Raising a lower bound a few operators at a time: 7 electrons in 6 orbitals of CH₃CH₂···H···N=CH₂ with H1 1.21 Å from C2 and 1.42 Å from N

The reacting complex CH₃CH₂···H···N=CH₂, with H1 1.21 Å from C2 and 1.42 Å from N, in a straight line. Its heavy atoms lie in the xy plane. Bond lengths in Å: N–C10 1.25. We keep 7 electrons in 6 atom-centred combinations of ROHF/6-31G orbitals of the doublet, and freeze the other 26. They are 1 = s(H1), 2 = sp(C2→H1), 3 = sp(N), 4 = pz(N), 5 = pz(C10), 6 = p(N).

Let a_p and b_p remove an up and a down electron from orbital p, and E_pq = a_p†a_q + b_p†b_q. Then H = Σ h_pq E_pq + ½ Σ (pq|rs) (E_pq E_rs − δ_qr E_ps) is defined by these rounded integrals, with h_pq = h_qp and (pq|rs) = (qp|rs) = (rs|pq). Any others are set to zero. That can drop small repulsion integrals, apart from their mean field, which we add to h. With that and the rounding, this H is only a model of the active space. Energies are in millihartree.
h11 = −2506, h22 = −1950, h33 = −3523, h44 = −3240, h55 = −2080, h66 = −3151, h12 = −388, h13 = −155, h16 = 145, h23 = 3, h26 = 26, h36 = 138, h45 = −110
(11|11) = 870, (11|22) = 478, (11|33) = 386, (11|44) = 353, (11|55) = 226, (11|66) = 368, (22|22) = 746, (22|33) = 232, (22|44) = 220, (22|55) = 166, (22|66) = 221, (33|33) = 801, (33|44) = 675, (33|55) = 303, (33|66) = 640, (44|44) = 732, (44|55) = 352, (44|66) = 629, (55|55) = 613, (55|66) = 348, (66|66) = 671
(12|12) = 13, (13|13) = 5, (16|16) = 8, (34|34) = 107, (35|35) = 3, (36|36) = 94, (45|45) = 6, (46|46) = 36
(11|12) = 14, (11|13) = −23, (11|16) = −19, (11|23) = −3, (11|36) = −68, (22|12) = −7, (22|13) = −17, (22|26) = −11, (22|36) = −27, (33|12) = −3, (33|13) = −5, (33|16) = 17, (33|23) = 17, (33|26) = −11, (33|36) = −20, (33|45) = −23, (44|13) = −4, (44|16) = 21, (44|23) = 12, (44|26) = −11, (44|36) = −22, (44|45) = −17, (55|16) = 5, (55|45) = −11, (66|12) = −3, (66|16) = 21, (66|23) = 11, (66|26) = −11, (66|36) = −24, (66|45) = −15
(13|16) = −3, (13|36) = 4, (16|36) = 9, (24|34) = 3, (34|35) = −10, (34|46) = −7

E₀ is the lowest energy of this finite-basis H for 7 electrons with total spin 1/2. ⟨H⟩ is linear in the moments γ_pq = ⟨E_pq⟩ and Γ(pq|rs) = ⟨E_pq E_rs⟩ − δ_qr γ_ps, the spin-free one- and two-electron reduced density matrices (RDMs). As H is real, we can take the state to be real, with γ_pq = γ_qp and Γ(pq|rs) = Γ(rs|pq) = Γ(qp|sr). Minimizing ⟨H⟩ over all values of the moments that meet a chosen set of necessary conditions is a semidefinite program, and gives a lower bound (the variational 2-RDM method, or bootstrap).

Our operators are the excitations E_pq, the triplet excitations M_pq = √6 b_p†a_q, the singlet pairs S_pq = b_q a_p + b_p a_q, the triplet pairs T_pq = √6 a_q a_p, the hole pairs S† and T†, and c_p = √2 a_p and c†. The square roots only clear fractions. Averaging a state over all directions of its spin leaves γ and Γ unchanged, so we always do so, for trial states too. Then γ and Γ determine the averages of our operators' products. Normal ordering gives
⟨E_pq†E_rs⟩ = δ_pr γ_qs + Γ(qp|rs)
⟨M_pq†M_rs⟩ = 3δ_pr γ_qs − Γ(qp|rs) − 2Γ(qs|rp)
⟨S_pq†S_rs⟩ = Γ(pr|qs) + Γ(ps|qr)
⟨T_pq†T_rs⟩ = Γ(pr|qs) − Γ(ps|qr)
For holes, add 2δ_pq w_rs + 2δ_rs w_pq − δ_ps w_rq − δ_rq w_ps to each Γ(pq|rs), where w = δ − γ.

The N-representability conditions that we impose are:
- Sum rules, two for the number of electrons and one for the total spin: Σ γ_pp = 7, Σ_r Γ(pq|rr) = 6γ_pq and Σ Γ(pq|qp) = −12.
- Box bounds: 0 ≤ γ_pp ≤ 2, 0 ≤ Γ(pp|qq) ≤ 4, and any other γ is within ±1 and Γ within ±2.
- ⟨A†A⟩ ≥ 0 for each single operator A above.
- The square O†O has ⟨O†O⟩ ≥ 0 for every real combination O of the operators in a chosen basis, so that their moment matrix ⟨A†B⟩ is positive semidefinite. It has a block for each type of operator, and the constant 1 counts as type E. Complete blocks give the P (S, T), Q (S†, T†) and G (E, M) conditions.

This H is small enough to diagonalize, so we do that first. To make a trial state, we take the main kets of the exact lowest state, and optimize and round their amplitudes. This trial state, which we don't normalize, gives an upper bound. In its kets, pq creates the singlet pair a_p†b_q† + a_q†b_p†, pp creates a_p†b_p†, and a lone p creates a_p†.
ψ = 50|22 33 45 6⟩ + 47|12 33 45 6⟩ + 35|22 33 44 6⟩ + 34|11 33 45 6⟩ + 31|12 33 44 6⟩ + 26|12 33 55 6⟩ + 26|22 33 55 6⟩ + 22|11 33 44 6⟩ + 21|33 45 66 2⟩ + 20|11 33 55 6⟩ + 14|33 55 66 2⟩ + 13|33 44 66 2⟩ + 13|33 45 66 1⟩ + 12|11 33 45 2⟩ + 12|13 22 45 6⟩ − 12|22 33 45 1⟩ − 11|11 23 45 6⟩ + 10|11 33 44 2⟩ + 10|13 22 44 6⟩ − 10|22 33 44 1⟩ + 10|33 55 66 1⟩ − 9|11 23 44 6⟩ − 9|16 33 45 2⟩ + 8|33 44 66 1⟩ + 6|11 33 55 2⟩ + 6|13 45 66 2⟩ − 6|16 33 44 2⟩ − 5|11 23 55 6⟩ − 5|11 45 66 3⟩ + 5|12 33 46 5⟩ + 5|13 22 55 6⟩ + 5|13 44 66 2⟩ − 5|16 33 55 2⟩ + 5|22 33 46 5⟩ − 5|22 33 55 1⟩ + 4|13 55 66 2⟩ + 3|11 33 46 5⟩ − 3|11 44 66 3⟩ − 3|11 55 66 3⟩ − 3|12 44 55 6⟩ − 3|22 44 55 6⟩ + 2|11 22 44 3⟩ + 2|11 22 44 6⟩ + 2|11 22 45 3⟩ + 2|11 22 45 6⟩ − 2|11 44 55 6⟩ + |11 25 46 3⟩ + |13 22 46 5⟩ + |22 45 66 3⟩
Its energy is U ≈ −12559.428, and its correlation energy, counted from the determinant of its most occupied natural orbitals, is 58. The orbitals hold 0.87, 1.15, 1.93, 1.06, 0.94 and 1.04 electrons, each rounded separately. By the gap we mean U minus the lower bound, and by a gain or loss a rise or fall of the lower bound. We also solve with complete blocks beforehand, and use that bound and E₀ to judge our progress and decide when to stop.

We start from 93 operators, and add 7 by a quick search that, after each solve, takes the candidate with the highest estimated gain per operator. That gives this basis:
Complete blocks: c, c†
Block E: all but E23, E26, E35, E43, E46, E53, E56, E64 and E65
Block M: all but M13, M16, M23, M26, M31, M32, M34, M35, M43, M46, M53, M56, M61, M62, M64 and M65
Block S: all but S13, S16, S23, S26, S34, S35, S46 and S56
Block S†: all but S13†, S16†, S23†, S26†, S34†, S35†, S46† and S56†
Block T: T12, T14, T15, T24, T25, T36, T45
Block T†: T12†, T14†, T15†, T24†, T25†, T36†, T45†
The bound is then −12622.4.

At each step we look for single operators or small groups that would rule out the current minimizer, and shortlist them, mainly by cheap estimates that use ψ. We try each candidate by solving again, and keep the one that raises the bound most per operator. Those that we show or work through are picked afterwards: the winner, and a sample that favours large gains and violations. Choices are made before rounding, and ties or very near ties are broken arbitrarily. Gains, losses and computed bounds follow from the rounded gaps, so a very small gain or loss shows as zero. Moments, matrix entries, weights and other diagnostics are each rounded from unrounded values, so they can disagree in the last digits, or show as zero when small. Numbers are computed in floating point unless they are called proved. Proved bounds are rounded outwards, and the windows between them come from the printed numbers, as do percentages. By the minimizer we mean the optimal moments, taken near their analytic centre if they aren't unique.

If a square averages to −v at the minimizer, forcing it up to zero should raise the bound by about kv²/2, where k is its stiffness. A new operator often gains more than that, since it allows other squares too. One extra solve gives the stiffness of every square: 1/k = gᵀ(∇²Φ)⁻¹g, where g is the gradient of that average with respect to the independent moments, and Φ = −μ Σ log det is the interior-point solver's barrier, summed over the blocks and scalar inequalities, at the central path's point with μ = gap/200.

Step 1. The gap is 63.0. We try 30 candidates, and show 10.
(a) The minimizer has Γ(12|26) = −0.15 (0.10 in ψ; coefficient 0 in ⟨H⟩) and γ16 = −0.46 (−0.32 in ψ; coefficient 290 in ⟨H⟩, counting every term with this moment). For A = E21, B = E26 and C = E22,
⟨A†A⟩ = γ11 + Γ(12|21) = 1.33
⟨A†B⟩ = γ16 + Γ(12|26) = −0.61, ⟨B†B⟩ = γ66 + Γ(26|62) = 0.51
⟨A†C⟩ = γ12 + Γ(12|22) = 1.31, ⟨B†C⟩ = γ26 + Γ(22|26) = 0.02, ⟨C†C⟩ = γ22 + Γ(22|22) = 1.60
So O = A + 0.9B − 0.7C has ⟨O†O⟩ = −0.43, against 0.22 in ψ.
Adding E26 would give the enlarged matrix the lowest eigenvalue −0.60, whose eigenvector's square has stiffness 37, which suggests a gain of 6.7. It gains 9.0.
(b) The minimizer has Γ(11|26) = −0.15 (0.06 in ψ; coefficient 0 in ⟨H⟩) and γ16 = −0.46 (−0.32 in ψ; coefficient 290 in ⟨H⟩). For A = M12, B = M11, C = M16 and D = M22,
⟨A†A⟩ = 3γ22 − 2Γ(11|22) − Γ(12|21) = 1.49
⟨A†B⟩ = 3γ12 − 3Γ(11|12) = 1.43, ⟨B†B⟩ = 3γ11 − 3Γ(11|11) = 1.85
⟨A†C⟩ = 3γ26 − 2Γ(11|26) − Γ(12|61) = 0.36, ⟨B†C⟩ = 3γ16 − 3Γ(11|16) = −0.87, ⟨C†C⟩ = 3γ66 − 2Γ(11|66) − Γ(16|61) = 1.76
⟨A†D⟩ = −3Γ(12|22) = −1.46, ⟨B†D⟩ = −Γ(11|22) − 2Γ(12|21) = −1.65, ⟨C†D⟩ = −2Γ(12|26) − Γ(16|22) = 0.80, ⟨D†D⟩ = 3γ22 − 3Γ(22|22) = 2.01
So O = A − 0.6B − 0.6C + 0.4D has ⟨O†O⟩ = −0.42, against 0.52 in ψ.
Adding M16 would give eigenvalue −0.51 and stiffness 0.11, so we expect less than 0.1. It gains 9.8.
Gains from other candidates: M26 → 7.5; M31 → 3.1; M61 → 6.3; M65 → 0.0; S16 → 4.6; S16† → 8.8; S26† → 4.6; T16 and T26 → 1.8.
We keep M16, which moves an electron from p(N) to s(H1) and flips its spin.

The dual solution is a certificate: it writes ⟨H⟩ as the bound plus nonnegative terms, such as weighted squares. A term's slack is its value in ψ, so the slacks add up to the gap and show where the bound, or ψ, falls short. In a tight certificate, an operator's square can therefore have a large weight only if the operator nearly annihilates ψ. A certificate's split into squares isn't unique, so squares that we quote in different places can come from different splits.

Step 2. The gap is 53.2. We try 25 candidates, and show 7.
Terms with most slack, taking at most one from each block: the square of M11 + 0.73 M33 − 0.7 M12 − 0.65 M44 + … with weight 46 has 9; the square of E31 + 0.89 E55 − 0.89 E11 − 2.59 + … with weight 42 has 9; the square of S33† − 0.82 S36† + 0.77 S66† + 0.66 S11† + … with weight 13 has 6.
The off-diagonal moments that lower the minimizer's energy most, relative to ψ, are γ16 = −0.43 (−0.32 in ψ; coefficient 290 in ⟨H⟩), γ13 = 0.31 (0.26 in ψ; coefficient −310 in ⟨H⟩) and Γ(11|36) = 0.21 (0.12 in ψ; coefficient −136 in ⟨H⟩).
The minimizer has Γ(12|61) = −0.33 (−0.23 in ψ; coefficient 0 in ⟨H⟩) and γ66 = 1.13 (1.04 in ψ). For A = T12† and B = T16†,
⟨A†A⟩ = 6 − 3γ11 − 3γ22 + Γ(11|22) − Γ(12|21) = 0.29
⟨A†B⟩ = −3γ26 + Γ(11|26) − Γ(12|61) = 0.74, ⟨B†B⟩ = 6 − 3γ11 − 3γ66 + Γ(11|66) − Γ(16|61) = 1.11
So O = A − 0.6B has ⟨O†O⟩ = −0.20, against 0.081 in ψ.
Adding T16† would give eigenvalue −0.14 and stiffness 180, so we expect 1.8. It gains 2.6.
Other candidates:
add | lowest eigenvector of the enlarged matrix | eigenvalue −v | eigenvector's square in ψ | k | kv²/2 | gain
E26 | 0.6 E26 − 0.4 E44 + 0.4 E55 + 0.3 E45 + … | −0.50 | 0.039 | 39 | 4.9 | 6.9
M31 | 0.7 M31 + 0.4 M44 + 0.3 M55 + 0.3 M54 + … | −0.68 | 0.077 | 0.086 | <0.1 | 1.8
M61 | 0.5 M61 − 0.4 M22 − 0.4 M11 − 0.3 M12 + … | −0.29 | 0.11 | 7.9 | 0.3 | 4.1
M62 | 0.5 M62 − 0.4 M21 − 0.4 M22 − 0.4 M11 + … | −0.51 | 0.12 | 0.52 | 0.1 | 5.3
M65 | 0.6 M65 − 0.5 M24 − 0.4 M14 − 0.3 M25 + … | −0.64 | 0.17 | 0.22 | <0.1 | 0.0
S16† | 0.5 S16† + 0.5 S22† − 0.5 S11† − 0.4 S66† + … | −0.39 | 0.004 | 28 | 2.1 | 9.4
We keep S16†, which puts a singlet pair into s(H1) and p(N). The new certificate has S16† in the square of S36† + 0.45 S16† − 0.37 S11† − 0.24 S66† + …, with weight 47, and its cross terms with S16† supply 52 of the coefficient 290 of γ16 in ⟨H⟩.

Step 3. The gap is 43.8. We try 30 candidates, and show 13.
(a) The minimizer has Γ(11|26) = −0.04 (0.06 in ψ; coefficient 0 in ⟨H⟩) and Γ(11|16) = −0.18 (−0.13 in ψ; coefficient −38 in ⟨H⟩). For A = M21, B = M11 and C = M61,
⟨A†A⟩ = 3γ11 − 2Γ(11|22) − Γ(12|21) = 0.76
⟨A†B⟩ = −3Γ(11|12) = −1.07, ⟨B†B⟩ = 3γ11 − 3Γ(11|11) = 1.81
⟨A†C⟩ = −2Γ(11|26) − Γ(12|61) = 0.35, ⟨B†C⟩ = −3Γ(11|16) = 0.55, ⟨C†C⟩ = 3γ11 − 2Γ(11|66) − Γ(16|61) = 0.97
So O = A + 0.7B − 0.6C has ⟨O†O⟩ = −0.38, against 0.11 in ψ.
Adding M61 would give eigenvalue −0.40 and stiffness 10, so we expect 0.8. It gains 7.1.
(b) The minimizer has Γ(26|45) = 0.38 (−0.08 in ψ; coefficient 0 in ⟨H⟩) and Γ(26|55) = −0.35 (−0.09 in ψ; coefficient 0 in ⟨H⟩). For A = E26, B = E55, C = E54 and D = E16,
⟨A†A⟩ = γ66 + Γ(26|62) = 0.58
⟨A†B⟩ = Γ(26|55) = −0.35, ⟨B†B⟩ = γ55 + Γ(55|55) = 1.19
⟨A†C⟩ = Γ(26|45) = 0.38, ⟨B†C⟩ = γ45 + Γ(45|55) = 1.26, ⟨C†C⟩ = γ44 + Γ(45|54) = 1.69
⟨A†D⟩ = Γ(16|62) = −0.40, ⟨B†D⟩ = Γ(16|55) = −0.39, ⟨C†D⟩ = Γ(16|45) = −0.27, ⟨D†D⟩ = γ66 + Γ(16|61) = 0.92
So O = A + B − 0.8C + 0.5D has ⟨O†O⟩ = −0.82, against 0.23 in ψ.
Adding E26 would give eigenvalue −0.48 and stiffness 37, so we expect 4.3. It gains 5.4.
Gains from other candidates: E23 → 1.4; E43 → 0.8; M23 → 2.9; M26 → 6.5; M32 → 2.1; M56 → 0.0; S16 → 3.8; S35† → 0.3; T26† → 2.2; T34† → 0.1; T46† and T56† → 0.1.
We keep M61, which moves an electron from s(H1) to p(N) and flips its spin. The new certificate has M61 in the square of M11 + 0.77 M21 − 0.37 M12 − 0.26 M61 + 0.23 M33 + …, with weight 60, and its cross terms with M61 supply 7.3 of the coefficient 34 of Γ(16|33) in ⟨H⟩.

Step 4. The gap is 36.7. We try 29 candidates, and show 11.
Slack in each block or other part of the certificate, leaving out any that rounds to zero: single operators 1.2, E 16.8, M 13.3, S 1.1, S† 3.8, c† 0.5.
(a) The minimizer has γ66 = 1.13 (1.04 in ψ) and Γ(26|62) = −0.50 (−0.70 in ψ; coefficient 0 in ⟨H⟩). For A = T26† and B = T16†,
⟨A†A⟩ = 6 − 3γ22 − 3γ66 + Γ(22|66) − Γ(26|62) = 0.93
⟨A†B⟩ = −3γ12 + Γ(12|66) − Γ(16|62) = −1.22, ⟨B†B⟩ = 6 − 3γ11 − 3γ66 + Γ(11|66) − Γ(16|61) = 1.17
So O = A + 0.9B has ⟨O†O⟩ = −0.32, against 0.053 in ψ.
Adding T16† and T26† would give eigenvalue −0.31 and stiffness 48, so we expect 2.3. They gain 3.0, and separately they gain 0.4 and 0.2.
(b) The minimizer has Γ(26|54) = −0.54 (−0.07 in ψ; coefficient 0 in ⟨H⟩) and Γ(14|56) = 0.24 (0.14 in ψ; coefficient 0 in ⟨H⟩). For A = M61, B = M62, C = M54 and D = M63,
⟨A†A⟩ = 3γ11 − 2Γ(11|66) − Γ(16|61) = 1.01
⟨A†B⟩ = 3γ12 − 2Γ(12|66) − Γ(16|62) = 1.23, ⟨B†B⟩ = 3γ22 − 2Γ(22|66) − Γ(26|62) = 1.44
⟨A†C⟩ = −2Γ(14|56) − Γ(16|54) = −0.10, ⟨B†C⟩ = −2Γ(24|56) − Γ(26|54) = 0.54, ⟨C†C⟩ = 3γ44 − 2Γ(44|55) − Γ(45|54) = 1.09
⟨A†D⟩ = 3γ13 − 2Γ(13|66) − Γ(16|63) = 0.37, ⟨B†D⟩ = 3γ23 − 2Γ(23|66) − Γ(26|63) = −0.50, ⟨C†D⟩ = −2Γ(34|56) − Γ(36|54) = −0.03, ⟨D†D⟩ = 3γ33 − 2Γ(33|66) − Γ(36|63) = 2.52
So O = A − 0.9B + 0.4C − 0.3D has ⟨O†O⟩ = −0.59, against 0.44 in ψ.
Adding M62 would give eigenvalue −0.54 and stiffness 0.14, so we expect less than 0.1. It gains 7.0.
(c) The minimizer has Γ(26|54) = −0.54 (−0.07 in ψ; coefficient 0 in ⟨H⟩) and Γ(46|64) = −0.90 (−0.64 in ψ; coefficient 36 in ⟨H⟩). For A = S46† and B = S25†,
⟨A†A⟩ = 2 − γ44 − γ66 + Γ(44|66) + Γ(46|64) = 0.09
⟨A†B⟩ = Γ(24|56) + Γ(26|54) = −0.54, ⟨B†B⟩ = 2 − γ22 − γ55 + Γ(22|55) + Γ(25|52) = 0.40
So O = A + 0.8B has ⟨O†O⟩ = −0.52, against 0.59 in ψ.
Adding S46† would give eigenvalue −0.51 and stiffness 0.12, so we expect less than 0.1. It gains 0.0. The new minimizer satisfies this square mainly by moving Γ(24|56) from 0 to 0.65.
Gains from other candidates: E26 → 5.0; E43 → 0.9; M23 → 6.3; M31 → 2.6; M65 → 0.0; S16 → 1.8; T34† → 0.4; T34† and T35† → 0.4.
We keep M62, which moves an electron from sp(C2→H1) to p(N) and flips its spin. The operator M62 − 1.2 M61 takes an electron from the antibonding combination of sp(C2→H1) and s(H1), φ2 − 1.2φ1 (where φ_p is orbital p), which holds only 0.13 electrons. So its square averages to only 0.50 in ψ, against 1.8 for M62 alone. The new certificate has M62 in the square of M61 − 0.86 M62 + 0.27 M66 − 0.23 M63 + …, with weight 21.

Step 5. The gap is 29.66. We try 25 candidates, and show 8.
Terms with most slack: the square of M44 − 0.9 M11 − 0.76 M45 + 0.71 M54 + … with weight 27 has 6; the square of E31 + 0.68 E55 + 0.51 E22 − 1.41 + … with weight 92 has 5.
(a) The minimizer has Γ(25|43) = −0.05 (0.10 in ψ; coefficient 0 in ⟨H⟩) and Γ(24|53) = 0 (0.08 in ψ; coefficient 0 in ⟨H⟩). For A = M32, B = M45 and C = M54,
⟨A†A⟩ = 3γ22 − 2Γ(22|33) − Γ(23|32) = 0.20
⟨A†B⟩ = −Γ(23|45) − 2Γ(25|43) = 0.33, ⟨B†B⟩ = 3γ55 − 2Γ(44|55) − Γ(45|54) = 0.78
⟨A†C⟩ = −Γ(23|54) − 2Γ(24|53) = 0.11, ⟨B†C⟩ = −3Γ(45|45) = −0.88, ⟨C†C⟩ = 3γ44 − 2Γ(44|55) − Γ(45|54) = 1.05
So O = A − B − 0.8C has ⟨O†O⟩ = −0.59, against 0.14 in ψ.
Adding M32 would give eigenvalue −0.43 and stiffness 0.050, so we expect less than 0.01. It gains 1.46.
(b) The minimizer has Γ(34|53) = −0.83 (−0.87 in ψ; coefficient −20 in ⟨H⟩) and Γ(15|43) = 0.05 (−0.13 in ψ; coefficient 0 in ⟨H⟩). For A = M45, B = M33, C = M54 and D = M13,
⟨A†A⟩ = 3γ55 − 2Γ(44|55) − Γ(45|54) = 0.78
⟨A†B⟩ = −Γ(33|45) − 2Γ(34|53) = −0.04, ⟨B†B⟩ = 3γ33 − 3Γ(33|33) = 0.31
⟨A†C⟩ = −3Γ(45|45) = −0.88, ⟨B†C⟩ = −Γ(33|45) − 2Γ(34|53) = −0.04, ⟨C†C⟩ = 3γ44 − 2Γ(44|55) − Γ(45|54) = 1.05
⟨A†D⟩ = −Γ(13|54) − 2Γ(14|53) = −0.24, ⟨B†D⟩ = −3Γ(13|33) = −0.85, ⟨C†D⟩ = −Γ(13|45) − 2Γ(15|43) = −0.40, ⟨D†D⟩ = 3γ33 − 2Γ(11|33) − Γ(13|31) = 3.18
So O = A + 0.9B + 0.9C + 0.4D has ⟨O†O⟩ = −0.42, against 0.16 in ψ.
Adding M13 would give eigenvalue −0.31 and stiffness 0.23, so we expect 0.01. It gains 3.15.
Gains from other candidates: E23 → 2.14; E26 → 1.40; E46 → 0.38; M31 → 2.36; S34† → 0.24; T46† → 0.76.
We keep M13, which moves an electron from sp(N) to s(H1) and flips its spin. The new certificate has M13 in the square of M12 − 0.96 M11 + 0.78 M21 + 0.4 M13 + …, with weight 12.

Step 6. The gap is 26.51. We try 29 candidates, and show 9.
Slack by part: single operators 1.1, E 10.2, M 10.2, S 0.7, S† 3.7, c† 0.6.
(a) The minimizer has Γ(15|53) = 0.02 (−0.12 in ψ; coefficient 0 in ⟨H⟩) and Γ(14|43) = −0.06 (−0.14 in ψ; coefficient 0 in ⟨H⟩). For A = M31, B = M55 and C = M44,
⟨A†A⟩ = 3γ11 − 2Γ(11|33) − Γ(13|31) = 0.13
⟨A†B⟩ = −Γ(13|55) − 2Γ(15|53) = −0.32, ⟨B†B⟩ = 3γ55 − 3Γ(55|55) = 2.11
⟨A†C⟩ = −Γ(13|44) − 2Γ(14|43) = −0.20, ⟨B†C⟩ = −Γ(44|55) − 2Γ(45|54) = −2.03, ⟨C†C⟩ = 3γ44 − 3Γ(44|44) = 2.10
So O = A + 0.8B + 0.7C has ⟨O†O⟩ = −0.56, against 0.13 in ψ.
Adding M31 would give eigenvalue −0.38 and stiffness 9.4, so we expect 0.68. It gains 2.50.
(b) The minimizer has Γ(26|54) = −0.39 (−0.07 in ψ; coefficient 0 in ⟨H⟩) and Γ(26|44) = 0.06 (−0.08 in ψ; coefficient −22 in ⟨H⟩). For A = E44, B = E26, C = E45 and D = E55,
⟨A†A⟩ = γ44 + Γ(44|44) = 1.39
⟨A†B⟩ = Γ(26|44) = 0.06, ⟨B†B⟩ = γ66 + Γ(26|62) = 0.40
⟨A†C⟩ = γ45 + Γ(44|45) = 1.34, ⟨B†C⟩ = Γ(26|54) = −0.39, ⟨C†C⟩ = γ55 + Γ(45|54) = 1.61
⟨A†D⟩ = Γ(44|55) = 0.71, ⟨B†D⟩ = Γ(26|55) = −0.25, ⟨C†D⟩ = Γ(45|55) = 0.40, ⟨D†D⟩ = γ55 + Γ(55|55) = 1.21
So O = A − 0.9B − 0.9C − 0.4D has ⟨O†O⟩ = −0.40, against 0.38 in ψ.
Adding E26 would give eigenvalue −0.30 and stiffness 38, so we expect 1.7. It gains 1.88.
Gains from other candidates: E43 and E53 → 0.51; E64 and E65 → 1.23; E65 → 0.48; M46, M64 and M65 → 0.32; S16 → 0.53; S56† → 0.03; T46† → 1.14.
We keep M31, which moves an electron from s(H1) to sp(N) and flips its spin. Since M31 puts an electron into the nearly full sp(N), it nearly annihilates ψ, and its square averages to only 0.087 there. The new certificate has M31 in the square of M11 − 0.94 M33 + 0.93 M31 + 0.65 M22 + …, with weight 15, and its cross terms with M31 supply −79 of the coefficient −310 of γ13 in ⟨H⟩.

Step 7. The gap is 24.01. We try 28 candidates.
Off the diagonal, the energy is lowered most by γ16 = −0.37 (−0.32 in ψ; coefficient 290 in ⟨H⟩), γ13 = 0.286 (0.263 in ψ; coefficient −310 in ⟨H⟩), Γ(46|64) = −0.83 (−0.64 in ψ; coefficient 36 in ⟨H⟩) and Γ(34|34) = −0.06 (−0.02 in ψ; coefficient 107 in ⟨H⟩).
As a check, we then solve for each operator not yet in block E, with these gains: E23 → 0.85; E26 → 2.33; E35 → 0.00; E43 → 0.22; E46 → 1.09; E53 → 0.00; E56 → 0.46; E64 → 0.05; E65 → 0.33.
And for each not yet in block M: M23 → 1.12; M26 → 0.63; M32 → 0.69; M34 → 0.00; M35 → 0.00; M43 → 0.00; M46 → 0.00; M53 → 0.00; M56 → 0.07; M64 → 0.00; M65 → 0.29.
And for each not yet in block S: S13 → 0.13; S16 → 0.59; S23 → 0.03; S26 → 0.02; S34 → 0.00; S35 → 0.00; S46 → 0.00; S56 → 0.00.
And for each not yet in block S†: S13† → 0.63; S23† → 0.76; S26† → 0.16; S34† → 0.49; S35† → 0.00; S46† → 0.25; S56† → 0.00.
And for each not yet in block T†: T13† → 0.00; T16† → 0.14; T23† → 0.00; T26† → 0.06; T34† → 0.02; T35† → 0.00; T46† → 1.18; T56† → 0.00.
The best of these is also the best of our candidates. We keep E26, which moves an electron from p(N) to sp(C2→H1).

Step 8. The gap is 21.68. We try 30 candidates, and show 6.
Terms with most slack: the square of M44 − 0.9 M11 − 0.78 M45 + 0.74 M54 + … with weight 28 has 5; the square of E11 + 0.85 E22 + 0.3 E31 − 1.66 + … with weight 396 has 2.5; the square of S33† + 0.23 S44† + 0.13 S66† − 0.04 S11† + … with weight 132 has 2.0.
add | eigenvector | −v | in ψ | k | kv²/2 | gain
M23 | 0.5 M23 − 0.4 M45 + 0.4 M13 − 0.4 M55 + … | −0.15 | 0.036 | 0.041 | <0.01 | 0.99
M26 | 0.5 M26 + 0.5 M45 + 0.4 M16 − 0.4 M44 + … | −0.15 | 0.035 | 10 | 0.11 | 0.86
S16 | 0.5 S16 − 0.5 S45 + 0.4 S44 + 0.4 S66 + … | −0.28 | 0.028 | 13 | 0.51 | 0.62
S13† | 0.7 S13† + 0.5 S44† − 0.3 S22† + 0.2 S11† + … | −0.075 | 0.010 | 0.15 | <0.01 | 0.38
S46†, S56† | 0.7 S46† + 0.5 S56† + 0.4 S24† − 0.2 S15† + … | −0.13 | 0.051 | 36 | 0.30 | 0.61
T46† | 0.7 T24† + 0.6 T14† + 0.4 T46† − 0.07 T15† + … | −0.010 | 0.043 | 140 | 0.01 | 0.01
We keep M23, which moves an electron from sp(N) to sp(C2→H1) and flips its spin. The operator M23 + 0.9 M13 puts an electron into the bonding combination of sp(C2→H1) and s(H1), φ2 + 0.9φ1, which already holds 1.90 electrons. So its square averages to only 0.55 in ψ, against 2.5 for M23 alone. The new certificate has M23 in the square of M21 + 0.73 M11 − 0.44 M61 − 0.25 M23 − 0.22 M13 + …, with weight 37, and its cross terms with M23 supply −55 of the coefficient −310 of γ13 in ⟨H⟩.

Step 9. The gap is 20.69. We try 36 candidates, and show 9.
(a) The minimizer has Γ(14|64) = −0.10 (0.00 in ψ; coefficient 0 in ⟨H⟩) and Γ(46|46) = −0.032 (0.000 in ψ; coefficient 36 in ⟨H⟩). For A = S44, B = S16, C = S45 and D = S66,
⟨A†A⟩ = 2Γ(44|44) = 0.71
⟨A†B⟩ = 2Γ(14|64) = −0.20, ⟨B†B⟩ = Γ(11|66) + Γ(16|61) = 0.67
⟨A†C⟩ = 2Γ(44|45) = 0.96, ⟨B†C⟩ = Γ(14|65) + Γ(15|64) = 0.11, ⟨C†C⟩ = Γ(44|55) + Γ(45|54) = 1.38
⟨A†D⟩ = 2Γ(46|46) = −0.06, ⟨B†D⟩ = 2Γ(16|66) = −0.45, ⟨C†D⟩ = 2Γ(46|56) = 0.01, ⟨D†D⟩ = 2Γ(66|66) = 0.41
So O = A + 0.7B − 0.7C + 0.7D has ⟨O†O⟩ = −0.35, against 0.073 in ψ.
Adding S16 would give eigenvalue −0.23 and stiffness 16, so we expect 0.42. It gains 0.56.
(b) The minimizer has Γ(33|33) = 1.843 (1.870 in ψ) and Γ(34|35) = 0.10 (0.04 in ψ; coefficient −20 in ⟨H⟩). For A = S33†, B = S26† and C = S45†,
⟨A†A⟩ = 4 − 4γ33 + 2Γ(33|33) = 0.0280
⟨A†B⟩ = 2Γ(23|63) = −0.043, ⟨B†B⟩ = 2 − γ22 − γ66 + Γ(22|66) + Γ(26|62) = 0.26
⟨A†C⟩ = 2Γ(34|35) = 0.193, ⟨B†C⟩ = Γ(24|65) + Γ(25|64) = 0, ⟨C†C⟩ = 2 − γ44 − γ55 + Γ(44|55) + Γ(45|54) = 1.38
So O = A + 0.2B − 0.14C has ⟨O†O⟩ = −0.0058, against 0.022 in ψ.
Adding S26† would give eigenvalue −0.056 and stiffness 0.031, so we expect less than 0.01. It gains 0.03.
Gains from other candidates: E23 → 0.19; E43 → 0.21; E46, E64 and E65 → 1.24; E53 → 0.00; M26 → 0.54; S13† → 0.31; S46† and S56† → 0.45.
We keep S16, which takes a singlet pair from s(H1) and p(N).

Step 10. The gap is 20.13. We try 30 candidates, and show 7.
(a) The minimizer has Γ(24|34) = −0.04 (0.00 in ψ; coefficient 6 in ⟨H⟩) and Γ(45|45) = 0.295 (0.284 in ψ; coefficient 6 in ⟨H⟩). For A = S44†, B = S55† and C = S23†,
⟨A†A⟩ = 4 − 4γ44 + 2Γ(44|44) = 0.498
⟨A†B⟩ = 2Γ(45|45) = 0.589, ⟨B†B⟩ = 4 − 4γ55 + 2Γ(55|55) = 0.70
⟨A†C⟩ = 2Γ(24|34) = −0.078, ⟨B†C⟩ = 2Γ(25|35) = 0, ⟨C†C⟩ = 2 − γ22 − γ33 + Γ(22|33) + Γ(23|32) = 0.07
So O = A − 0.8B + 0.7C has ⟨O†O⟩ = −0.071, against 0.037 in ψ.
Adding S23† would give eigenvalue −0.063 and stiffness 0.055, so we expect less than 0.01. It gains 0.38.
(b) The minimizer has Γ(24|46) = −0.08 (0.02 in ψ; coefficient 0 in ⟨H⟩) and Γ(14|56) = 0.19 (0.14 in ψ; coefficient 0 in ⟨H⟩). For A = M45, B = M44, C = M16 and D = M26,
⟨A†A⟩ = 3γ55 − 2Γ(44|55) − Γ(45|54) = 0.75
⟨A†B⟩ = 3γ45 − 3Γ(44|45) = 1.206, ⟨B†B⟩ = 3γ44 − 3Γ(44|44) = 2.09
⟨A†C⟩ = −2Γ(14|56) − Γ(16|54) = −0.08, ⟨B†C⟩ = −2Γ(14|46) − Γ(16|44) = 0.02, ⟨C†C⟩ = 3γ66 − 2Γ(11|66) − Γ(16|61) = 1.67
⟨A†D⟩ = −2Γ(24|56) − Γ(26|54) = −0.11, ⟨B†D⟩ = −2Γ(24|46) − Γ(26|44) = 0.22, ⟨C†D⟩ = −2Γ(12|66) − Γ(16|62) = −1.36, ⟨D†D⟩ = 3γ66 − 2Γ(22|66) − Γ(26|62) = 1.57
So O = A − 0.6B + 0.5C + 0.5D has ⟨O†O⟩ = −0.15, against 0.10 in ψ.
Adding M26 would give eigenvalue −0.13 and stiffness 11, so we expect 0.09. It gains 0.66.
Gains from other candidates: E43 → 0.24; M32 → 0.49; S46 and S56 → 0.19; S46† and S56† → 0.33; T46† → 0.01.
We keep M26, which moves an electron from p(N) to sp(C2→H1) and flips its spin. The operator M26 + 0.9 M16 puts an electron into the bonding combination of sp(C2→H1) and s(H1), φ2 + 0.9φ1, which already holds 1.90 electrons. So its square averages to only 0.45 in ψ, against 1.5 for M26 alone. The new certificate has M26 in the square of M21 − 0.95 M22 − 0.87 M33 + 0.45 M26 + 0.36 M16 + …, with weight 12.

Step 11. The gap is 19.47. We try 30 candidates, and show 8.
add | eigenvector | −v | in ψ | k | kv²/2 | gain
M32 | 0.7 M32 − 0.4 M45 − 0.2 M21 − 0.2 M11 + … | −0.046 | 0.015 | 110 | 0.12 | 0.58
E23 | 0.4 E23 + 0.4 E22 + 0.4 E13 − 0.3 E11 + … | −0.015 | 0.014 | 910 | 0.10 | 0.58
E35 | 0.7 E35 + 0.5 E15 + 0.3 E34 − 0.2 E14 + … | −0.021 | 0.011 | 0.79 | <0.01 | 0.05
E43 | 0.7 E34 + 0.4 E42 − 0.3 E25 + 0.2 E43 + … | −0.019 | 0.026 | 540 | 0.10 | 0.22
S13† | 0.7 S13† + 0.6 S44† − 0.2 S55† + 0.2 S16† + … | −0.060 | 0.0071 | 0.10 | <0.01 | 0.43
S26† | 0.5 S26† + 0.5 S45† + 0.4 S44† + 0.3 S55† + … | −0.050 | 0.0071 | 0.024 | <0.01 | 0.02
S34† | 0.8 S34† + 0.4 S25† + 0.3 S15† + 0.3 S14† + … | −0.020 | 0.0081 | 330 | 0.07 | 0.43
S35† | 0.7 S35† + 0.5 S15† + 0.3 S25† + 0.3 S24† + … | −0.023 | 0.0069 | 170 | 0.04 | 0.02
We keep M32, which moves an electron from sp(C2→H1) to sp(N) and flips its spin. Since M32 puts an electron into the nearly full sp(N), it nearly annihilates ψ, and its square averages to only 0.10 there. The new certificate has M32 in the square of M11 − 0.79 M12 − 0.65 M32 + 0.27 M16 + …, with weight 25.

Step 12. The gap is 18.89. We try 41 candidates, and show 4.
Slack by part: single operators 0.5, E 6.1, M 9.2, S 0.4, S† 2.7.
Gains from some candidates: E23 → 0.27; E43, E46 and E56 → 1.11; S13† → 0.31; S34† → 0.37.
A larger group can help where its members can't. So when progress is slow, we may also add many of a block's operators at once, and repeatedly drop those that the certificate needs least. Of the groups along the way that are small enough for one step (never over 14) and keep over 15% of the gain that the pruning starts with, we take the one that gains most per operator. Blocks that are hardly violated or lack fewer than four operators are left out. A dash means that the operators added gain too little to be worth pruning, or that pruning left no such group.
block | lowest eigenvalue if complete | missing operators | gain from all | group left by pruning | its gain | per operator
E | −0.091 | 8 | 4.18 | E35, E43, E46, E53, E56, E64, E65 | 3.71 | 0.53
M | −0.13 | 8 | 0.83 | – | – | –
S | −0.045 | 7 | 0.35 | – | – | –
S† | −0.087 | 7 | 1.72 | S34†, S46†, S56† | 1.06 | 0.35
T | −0.0061 | 8 | 0.06 | – | – | –
T† | −0.049 | 8 | 0.59 | – | – | –
We keep E35, E43, E46, E53, E56, E64 and E65.

Step 13. The gap is 15.18. We try 17 candidates, and show 9.
Terms with most slack: the square of E11 + 0.87 E22 − 0.25 E61 − 1.7 + … with weight 422 has 2.0; the square of M21 − 0.48 M22 + 0.43 M11 − 0.34 M12 + … with weight 57 has 1.5.
Off the diagonal, the energy is lowered most by γ16 = −0.353 (−0.322 in ψ; coefficient 290 in ⟨H⟩), Γ(34|34) = −0.054 (−0.021 in ψ; coefficient 107 in ⟨H⟩), Γ(46|64) = −0.73 (−0.64 in ψ; coefficient 36 in ⟨H⟩) and γ13 = 0.274 (0.263 in ψ; coefficient −310 in ⟨H⟩).
add | eigenvector | −v | in ψ | k | kv²/2 | gain
E23 | 0.4 E22 − 0.4 E55 + 0.3 E23 − 0.3 E11 + … | −0.0072 | 0.0053 | 2400 | 0.06 | 0.47
M35, M43 | 0.9 M35 + 0.3 M15 − 0.2 M14 + 0.1 M41 + … | −0.028 | 0.018 | 770 | 0.30 | 0.58
S13 | 0.6 S11 + 0.5 S16 − 0.3 S55 − 0.3 S13 + … | −0.011 | 0.0071 | 1300 | 0.08 | 0.31
S23 | 0.5 S16 + 0.5 S11 − 0.5 S22 − 0.2 S23 + … | −0.0093 | 0.0065 | 1700 | 0.07 | 0.17
S13† | 0.6 S13† − 0.4 S66† + 0.4 S33† + 0.3 S44† + … | −0.018 | 0.0041 | 1000 | 0.16 | 0.44
S23† | 0.7 S23† + 0.4 S44† − 0.4 S55† − 0.3 S66† + … | −0.025 | 0.0038 | 330 | 0.10 | 0.33
S26† | 0.7 S26† + 0.5 S44† + 0.3 S66† + 0.3 S33† + … | −0.013 | 0.0076 | 490 | 0.04 | 0.09
T16† | 0.6 T36† + 0.5 T45† − 0.5 T12† + 0.3 T16† | −0.0070 | 0.0074 | 970 | 0.02 | 0.03
T23† | 0.8 T45† + 0.6 T23† − 0.2 T12† + … | −0.0094 | 0.0078 | 430 | 0.02 | 0.03
We keep E23, which moves an electron from sp(N) to sp(C2→H1). The operator E23 + 0.9 E13 puts an electron into the bonding combination of sp(C2→H1) and s(H1), φ2 + 0.9φ1, which already holds 1.90 electrons. So its square averages to only 0.18 in ψ, against 0.87 for E23 alone. The new certificate has E23 in the square of E22 − 0.82 E21 − 0.78 E11 + 0.22 E23 + 0.19 E13 + …, with weight 81.

Step 14. The gap is 14.71. We try 17 candidates, and show 9.
add | eigenvector | −v | in ψ | k | kv²/2 | gain
M35 | 0.9 M35 + 0.3 M15 + 0.3 M41 − 0.2 M14 + … | −0.014 | 0.015 | 660 | 0.06 | 0.14
M35, M43 | 0.9 M35 + 0.3 M15 − 0.2 M14 + 0.1 M41 + … | −0.028 | 0.018 | 730 | 0.29 | 0.53
M35, M43, M64 | 0.9 M35 − 0.3 M14 + 0.2 M15 − 0.2 M24 + … | −0.031 | 0.018 | 520 | 0.25 | 0.53
S13 | 0.6 S11 − 0.5 S55 + 0.4 S16 − 0.3 S13 + … | −0.011 | 0.0076 | 730 | 0.04 | 0.16
S23 | 0.5 S11 − 0.5 S55 + 0.4 S16 − 0.2 S23 + … | −0.0081 | 0.0080 | 830 | 0.03 | 0.08
S13† | 0.7 S13† + 0.5 S33† − 0.4 S66† + 0.2 S44† + … | −0.013 | 0.0043 | 1100 | 0.09 | 0.20
S23† | 0.7 S23† + 0.4 S44† − 0.4 S66† − 0.3 S55† + … | −0.018 | 0.0036 | 350 | 0.06 | 0.11
S34† | 0.9 S34† + 0.3 S14† + 0.2 S15† + 0.1 S25† + … | −0.0094 | 0.0046 | 3000 | 0.13 | 0.22
T26† | 0.6 T12† − 0.6 T36† + 0.4 T26† − 0.3 T45† | −0.0023 | 0.0055 | 1000 | <0.01 | 0.00
We keep M35 and M43.

With 21 operators added, the bound is −12573.61 and the gap is 14.18. We stop here, because little is left to gain in this way.

To judge what completing one block would gain, we can add up kv²/2 over the negative eigenvectors that it would have at the last minimizer:
block | lowest eigenvalue | Σ kv²/2 | gain
M | −0.0076 | 0.03 | 0.11
S | −0.016 | 0.10 | 0.46
S† | −0.021 | 0.38 | 1.02
T | −0.0027 | 0.01 | 0.01
T† | −0.0066 | 0.02 | 0.03
Completing every block, which gives all of P, Q and G, would leave a gap of 12.54. Adding the T1 and T2 conditions as well, ⟨O†O + OO†⟩ ≥ 0 for every cubic O, would leave 4.48.

Call an orbital full if it holds over 1.5 electrons in ψ, empty if under 0.5, and otherwise half-full. This is what the bound loses when a whole class of operators is taken out of the basis, leaving aside the constant and any linear operators:
block | takes electrons from | puts them into | operators | loss
E | half-full | half-full | 25 | 452
E | full | half-full | 5 | 18.9
E | half-full | full | 5 | 15.62
E | full | full | 1 | 0.00
M | half-full | half-full | 21 | 39.6
M | full | half-full | 4 | 6.42
M | half-full | full | 4 | 2.71
M | full | full | 1 | 0.86
S | half-full, half-full | – | 12 | 0.61
S | full, full | – | 1 | 0.05
S | full, half-full | – | 1 | 0.08
S† | – | half-full, half-full | 12 | 21.8
S† | – | full, full | 1 | 17.9
S† | – | full, half-full | 1 | 2.19
T | half-full, half-full | – | 6 | 0.00
T | full, half-full | – | 1 | 0.00
T† | – | half-full, half-full | 6 | 0.00
T† | – | full, half-full | 1 | 0.00

The sum-of-squares certificate for the conditions that we chose, rounded to rational numbers and verified in exact arithmetic, proves E₀ ≥ −12573.62. These are some of its main squares:
weight | operator | slack
494 | E22 + 0.64 E11 − 0.26 E21 − 1.6 + … | 1.6
236 | E11 + 0.39 E21 − 0.36 E12 − 0.67 + … | 1.0
217 | E55 + 0.36 E45 − 0.3 E54 − 1.07 + … | 0.7
88 | M21 − 0.51 M22 + 0.27 M11 − 0.17 M23 + … | 1.1
59 | M12 − 0.73 M11 − 0.32 M16 + 0.27 M32 + … | 1.1
24 | M45 − 0.77 M44 − 0.48 M54 − 0.29 M61 + … | 0.8
The operator E11 − 0.9 E12 takes an electron from the antibonding combination of s(H1) and sp(C2→H1), φ1 − 0.9φ2, which holds only 0.13 electrons. So its square averages to only 0.18 in ψ, against 1.2 for E11 alone.

With the trial state, we have proved −12573.62 ≤ E₀ ≤ −12559.42, a window of 14.20, or 24% of ψ's correlation energy. Our earlier diagonalization gave E₀ ≈ −12562.38, so the lower bound is off by 11.24 and the upper by 2.96.